The transverse-field Ising model on a pair of butterflies linked at the bodies, at Γ = 1

With Pauli matrices on 8 sites, H = C − Γ Σ Xᵢ and C = Σ J ZᵢZⱼ over 12 bonds:
J = 2 on 1–3, 1–4, 2–3, 2–4, 5–7, 5–8, 6–7, 6–8
J = 1 on 1–2, 5–6
J = −1 on 1–5, 2–6
Bound the lowest energy E₀.

Bounds are rounded outwards (lower ones down, upper ones up), and the values g(b) are rounded down before they are summed. Errors come from the printed bounds.

C is least, −16, in 2 configurations, such as {1,2,5,6} down, which frustrates 1–2, 5–6. So −16 − 8×1 = −24 ≤ E₀ ≤ −16. Give each site half of its bonds' energy, of size at most ½Σ|J|. Xᵢ anticommutes with that, so E₀ ≥ −4×√(1² + 2²) − 4×√(1² + 3²) ≥ −21.594. That ignores frustration. Sharing out only 0.55C, and bounding the rest by C's minimum, E₀ ≥ −0.45×16 − 4×√(1² + 1.1²) − 4×√(1² + 1.65²) ≥ −20.864.

No off-diagonal element is positive, so E₀ ≥ min Hψ/ψ over configurations, for any ψ > 0 (Barta). Take ψ = r^(C/2) with r = 0.738. If flipping site i raises C by 2bᵢ, then Hψ/ψ = Σ g(bᵢ) with g(b) = −b/2 − 0.738ᵇ, which is at least −3.162 at b = 6, −2.297 at 4, −1.545 at 2, −1 at 0, −0.837 at −2, −1.372 at −4, −3.19 at −6. The worst configuration at each value of C:
C | configurations | down spins of the worst | Hψ/ψ
−16 | 2 | {1,2,5,6} | 8g(4) ≥ −18.376
−12 | 2 | {3,4,5,6} | 4g(4) + 4g(2) ≥ −15.368
−8 | 40 | {1,2,5} | g(6) + 3g(4) + g(2) + 2g(0) + g(−4) ≥ −14.97
−4 | 40 | {3,5,6} | 3g(4) + 2g(2) + 2g(−2) + g(−4) ≥ −13.027
0 | 108 | {3,4} | 4g(4) + 4g(−4) ≥ −14.676
4 | 12 | {1,2} | 2g(4) + 2g(2) + 2g(−4) + 2g(−6) ≥ −16.808
8 | 40 | {1,3,4} | g(6) + 2g(0) + 4g(−4) + g(−6) ≥ −13.84
12 | 8 | {1,2,3} | g(4) + 2g(−2) + 3g(−4) + 2g(−6) ≥ −14.467
16 | 2 | {} | 8g(−4) ≥ −10.976
20 | 2 | {1,2,3,4} | 4g(−4) + 4g(−6) ≥ −18.248
So Barta's bound is E₀ ≥ −18.376.

The eigenvector certifies −17.01899 ≤ E₀ ≤ −17.01898. It has mean X ≈ 0.26, and weight ≈ 0.87 on the 2 minima of C. Optimized Barta and Rayleigh bounds, with sizes counted after symmetry, and errors from that upper end relative to the 1.01898 that it gains below −16:
  log ψ ∝ C (1 parameter): −18.368 (132%) and −16.445 (56%)
  a weight per bond (3 parameters): −17.502 (47%) and −16.721 (29%)
  + ZᵢZⱼ at distance 2 (6 parameters): −17.113 (9.2%) and −16.959 (5.9%)
  + all ZᵢZⱼ (7 parameters): −17.087 (6.7%) and −16.979 (3.9%)
  + any function of each bᵢ (10 parameters): −17.038 (1.9%) and −17.0110 (0.78%)
Minimizing ⟨H⟩ subject only to ⟨O†O⟩ ≥ 0 needs no enumeration. It gives −17.268 (24%; 23 moments) with O spanned by 1 and single Paulis, −17.268 (24%; 39 moments) with bond ZZ too and −17.030 (1.1%; 162 moments, 0.2 s) with all bond strings.

The two simple lower bounds at other fields, each retuned, with wC shared out among the sites and the rest bounded by C's minimum:
Γ | w | anticommutation ≥ | r | Barta ≥ | E₀ ≤
0.25 | 0.15 | −17.23 | 0.58 | −16.23 | −16.06
3 | 1 | −31.40 | 0.8668 | −29.55 | −26.79
10 | 1 | −82.56 | 0.9529 | −81.96 | −80.85